Proving Temple's hypothesis for ¹Σ⁺, ³Σ⁺ and ³Π in He₅H⁹⁺ (line, R = 1.25 bohr)

Two electrons move in the continuum around fixed nuclei: He(1), He(2), He(3), He(4), He(5) and H lie on a line in that order, with spacing R, where R = 1.25. In atomic units Ĥ = h₁ + h₂ + 1/r₁₂, with h = −∇²/2 − 2/r_He(1) − 2/r_He(2) − 2/r_He(3) − 2/r_He(4) − 2/r_He(5) − 1/r_H. Energies omit the nuclear repulsion, 2/1.25 + 4·4/1.25 + 2/2.5 + 3·4/2.5 + 2/3.75 + 2·4/3.75 + 2/5 + 4/5 + 2/6.25 ≈ 24.187. The point group is C∞v, of whose rotations about the z axis only multiples of 45° are used to sort the states. In each of the sectors ¹Σ⁺ (totally symmetric), ³Σ⁺ and ³Π (transforming like x), the levels are E₀ ≤ E₁ ≤ …, with each multiplet counted once. How much repulsion must a bound on E₁ keep for Temple's inequality to bound E₀?

Bounds are rounded outwards (lower ones and ρ down, upper ones up). Gaps and widths come from the printed numbers, and the gaps are rounded up.

For a normalized ψ of K symmetrized correlated Gaussians, λ = ⟨Ĥ⟩ is an upper bound and r = (Ĥ − λ)ψ is the residual. If λ < ρ ≤ E₁, then (Ĥ − E₀)(Ĥ − ρ) ≥ 0, which gives Temple's E₀ ≥ λ − ‖r‖²/(ρ − λ). Even with half its kinetic energy, h is certified to stay above −11.8. So with T the electrons' kinetic energy and any s > 0, Ĥ + c ≥ (T + s)/2 for c = 23.6 + s/2. Dividing the product by Ĥ + c discounts the residual's short wavelengths, and gives the weighted bound E₀ ≥ λ − μ(ρ + c)/(ρ − λ) for a certified μ ≥ 2⟨r|(T + s)⁻¹|r⟩. Both norms are rounded up far enough to cover the rounding of λ.

The states of h below −2.65 are counted by the eigenvalues above 1 of its Birman–Schwinger kernel. Expanding that in 3036 Sturmians, with a bound on the rest, shows that eigenvalue number 25 is at most 0.99, so there are only 24: 10×σ + 5×π + 2×δ. Gaussian orbitals |i⟩ approximate those, and 5×σ + 2×π more allow for correlation. Bounds on their residuals prove h ≥ Σ eᵢ|i⟩⟨i| − 2.65(1 − P), where P projects on all 33. These are the main ones used below, with their radius about the centre of charge, their mean inverse distance from each kind of centre (which shows where they sit) and their e:

orbital | √⟨r²⟩ | ⟨1/r_He(1)⟩ | ⟨1/r_He(2)⟩ | ⟨1/r_He(3)⟩ | ⟨1/r_He(4)⟩ | ⟨1/r_He(5)⟩ | ⟨1/r_H⟩ | e
1σ | 1.08 | 0.41 | 0.87 | 1.57 | 1.19 | 0.53 | 0.30 | −7.367
2σ | 1.63 | 0.54 | 1.17 | 0.79 | 1.18 | 0.76 | 0.35 | −6.800
3σ | 1.93 | 0.72 | 1.00 | 1.02 | 0.68 | 0.92 | 0.39 | −6.174
4σ | 2.16 | 0.65 | 0.51 | 0.70 | 1.03 | 1.28 | 0.56 | −5.477
5σ | 2.5 | 1.49 | 1.08 | 0.76 | 0.56 | 0.41 | 0.27 | −4.873
1π | 1.5 | 0.37 | 0.59 | 0.82 | 0.71 | 0.45 | 0.29 | −4.538
2π | 2.0 | 0.43 | 0.62 | 0.58 | 0.62 | 0.52 | 0.33 | −4.009
7σ | 3.1 | 0.25 | 0.36 | 0.44 | 0.59 | 0.83 | 1.16 | −3.577
3π | 2.4 | 0.47 | 0.53 | 0.54 | 0.51 | 0.53 | 0.37 | −3.446
4π | 2.9 | 0.45 | 0.45 | 0.46 | 0.49 | 0.47 | 0.40 | −2.881

Without repulsion a configuration has its bare energy, the sum of its e. A state with an electron outside P is only known to lie above −7.367 − 2.65 = −10.017, a ceiling on every bound from these orbitals. Bazley's projection restores part of the repulsion: by Cauchy–Schwarz, 1/r₁₂ is at least the operator that is (Q r₁₂ Q)⁻¹ on a set Q of configurations and 0 elsewhere, so that replacement lowers every level. A bound is set either by an eigenvalue of the matrix inside Q or by something left outside. Q starts from the lowest two configurations. Each later step adds the lowest one outside if that holds the bound down, and otherwise the one that gains most at that step. The first few give a certificate: with their bare energies D on a diagonal and a rounded matrix M ≥ Q r₁₂ Q, completing squares in D + M⁻¹ − x leaves as many negative ones as there are eigenvalues below x. That is done with the exact M⁻¹ and shown rounded, without terms under 0.0005, and rounding M and x can leave it a little below the table's row for the same configurations. The conclusions use each table's last row, and not these short certificates. Each table also shows how far below λ the two bounds on E₀ fall with that ρ, rounded up.

¹Σ⁺ has 15·16/2 (σ⊗σ) + 7·8/2 (π⊗π) + 2·3/2 (δ⊗δ) = 151 configurations. With K = 256 (31 s), λ = −13.87561, ‖r‖² = 0.626, s = 5, c = 26.1 and μ = 0.000234.

added to Q | its bare energy | ρ set by | ρ | ρ − λ | Temple gap | weighted gap
nothing |  | 1σ 2σ | −14.167 | −0.29139 | no bound | no bound
(1σ)² | −7.367 − 7.367 = −14.734 | Q's matrix | −13.996 | −0.12039 | no bound | no bound
1σ 2σ | −7.367 − 6.800 = −14.167 | (2σ)² | −13.600 | 0.27561 | 2.28 | 0.01062
(2σ)² | −6.800 − 6.800 = −13.600 | 1σ 3σ | −13.541 | 0.33461 | 1.88 | 0.00879
1σ 3σ | −7.367 − 6.174 = −13.541 | Q's matrix | −13.400 | 0.47561 | 1.32 | 0.00625
1σ 4σ | −7.367 − 5.477 = −12.844 | Q's matrix | −13.366 | 0.50961 | 1.23 | 0.00585
2σ 3σ | −6.800 − 6.174 = −12.974 | Q's matrix | −13.357 | 0.51861 | 1.21 | 0.00575
all 151 |  | Q's matrix | −13.308 | 0.56761 | 1.11 | 0.00528

In this order it takes two configurations to lift ρ above λ. For the first three, with x = −13.402:

rows of M | rows of M⁻¹, to four decimals | diagonal of D + M⁻¹ − x
1.355  −0.003  −0.449 | 0.7976  0.0018  0.1799 | −0.5344
−0.003  1.305  0.000 | 0.0018  0.7663  0.0004 | 0.0013
−0.449  0.000  1.991 | 0.1799  0.0004  0.5428 | 0.3448

The quadratic form is about −0.534(v₁ − 0.003v₂ − 0.337v₃)² + 0.405(v₃ + 0.003v₂)² + 0.0013v₂². Outside Q nothing is below 1σ 3σ at −13.541, so E₁ ≥ −13.541.

³Σ⁺ has 15·14/2 (σ⊗σ) + 7·6/2 (π⊗π) + 2·1/2 (δ⊗δ) = 127 configurations. With K = 256 (33 s), λ = −13.65981, ‖r‖² = 0.549, s = 5, c = 26.1 and μ = 0.000171.

added to Q | its bare energy | ρ set by | ρ | ρ − λ | Temple gap | weighted gap
nothing |  | 1σ 3σ | −13.541 | 0.11881 | 4.63 | 0.01808
1σ 2σ | −7.367 − 6.800 = −14.167 | 1σ 3σ | −13.541 | 0.11881 | 4.63 | 0.01808
1σ 3σ | −7.367 − 6.174 = −13.541 | Q's matrix | −13.057 | 0.60281 | 0.911 | 0.00370
2σ 4σ | −6.800 − 5.477 = −12.277 | Q's matrix | −13.041 | 0.61881 | 0.888 | 0.00361
1σ 5σ | −7.367 − 4.873 = −12.240 | Q's matrix | −13.029 | 0.63081 | 0.871 | 0.00355
3σ 5σ | −6.174 − 4.873 = −11.047 | Q's matrix | −13.026 | 0.63381 | 0.867 | 0.00353
2σ 7σ | −6.800 − 3.577 = −10.377 | Q's matrix | −13.024 | 0.63581 | 0.864 | 0.00352
all 127 |  | Q's matrix | −13.013 | 0.64681 | 0.849 | 0.00346

Dropping the repulsion already gives ρ > λ. For the first three, with x = −13.046:

rows of M | rows of M⁻¹, to four decimals | diagonal of D + M⁻¹ − x
2.21  −0.03  −0.01 | 0.4526  0.0073  0.0032 | −0.6684
−0.03  2.08  −0.49 | 0.0073  0.5042  0.0988 | 0.0092
−0.01  −0.49  2.50 | 0.0032  0.0988  0.4194 | 1.1884

The quadratic form is about 1.188(v₃ + 0.003v₁ + 0.083v₂)² − 0.668(v₁ − 0.011v₂)² + 0.0010v₂². Outside Q nothing is below 2σ 3σ at −12.974, so E₁ ≥ −13.046, against the table's −13.041.

³Π has 15·7 (σ⊗π) + 7·2 (π⊗δ) = 119 configurations. With K = 256 (59 s), λ = −11.2868, ‖r‖² = 0.304, s = 5, c = 26.1 and μ = 0.000245. This ψ also reaches ³Φ, which Bazley's bound puts above −10.017.

added to Q | its bare energy | ρ set by | ρ | ρ − λ | Temple gap | weighted gap
nothing |  | 1σ 2π | −11.376 | −0.0892 | no bound | no bound
1σ 1π | −7.367 − 4.538 = −11.905 | Q's matrix | −11.356 | −0.0692 | no bound | no bound
1σ 2π | −7.367 − 4.009 = −11.376 | 2σ 1π | −11.338 | −0.0512 | no bound | no bound
2σ 1π | −6.800 − 4.538 = −11.338 | Q's matrix | −10.953 | 0.3338 | 0.911 | 0.0112
2σ 3π | −6.800 − 3.446 = −10.246 | Q's matrix | −10.942 | 0.3448 | 0.882 | 0.0108
3σ 2π | −6.174 − 4.009 = −10.183 | Q's matrix | −10.937 | 0.3498 | 0.870 | 0.0107
1σ 4π | −7.367 − 2.881 = −10.248 | Q's matrix | −10.932 | 0.3548 | 0.857 | 0.0105
all 119 |  | Q's matrix | −10.921 | 0.3658 | 0.832 | 0.0102

In this order it takes three configurations to lift ρ above λ. For the first three, with x = −10.954:

rows of M | rows of M⁻¹, to four decimals | diagonal of D + M⁻¹ − x
1.822  −0.007  0.010 | 0.5489  0.0014  −0.0024 | −0.4021
−0.007  2.156  −0.324 | 0.0014  0.4749  0.0738 | 0.0529
0.010  −0.324  2.085 | −0.0024  0.0738  0.4911 | 0.1071

The quadratic form is about −0.402(v₁ − 0.004v₂ + 0.006v₃)² + 0.107(v₃ + 0.689v₂)² + 0.0021v₂². Outside Q nothing is below 1σ 3π at −10.813, so E₁ ≥ −10.954, against the table's −10.953.

Below, E₀ is enclosed by λ and the smallest gap. Separate Ritz calculations bound E₁ from above. The width of E₀'s enclosure is given relative to the ionization energy (the ion's ground energy, from a separate trial function, less this level's upper bound: −7.364 + 13.875 = 6.511 for ¹Σ⁺, −7.364 + 13.659 = 6.295 for ³Σ⁺, −7.364 + 11.286 = 3.922 for ³Π).

sector | leading configurations of E₀ → E₁ (uncertified) | E₀ | width | E₁ | E₁ − E₀
¹Σ⁺ | (1σ)² (87%) → 1σ 2σ (89%) | [−13.88089, −13.87561] | 0.081% | [−13.308, −13.262] | [0.567, 0.619]
³Σ⁺ | 1σ 2σ (97%) → 1σ 3σ (97%) | [−13.66327, −13.65981] | 0.055% | [−13.013, −12.998] | [0.646, 0.666]
³Π | 1σ 1π (96%) → 1σ 2π (64%) | [−11.2970, −11.2868] | 0.26% | [−10.921, −10.904] | [0.365, 0.393]

The second Ritz value of ψ's Gaussians, −10.800 in ³Π, is above E₁ and would be a false ρ. The lowest triplet is ³Σ⁺, as the same methods give ³Π ≥ −11.2970, ³Δ ≥ −10.104 and at least −10.017 in every other sector.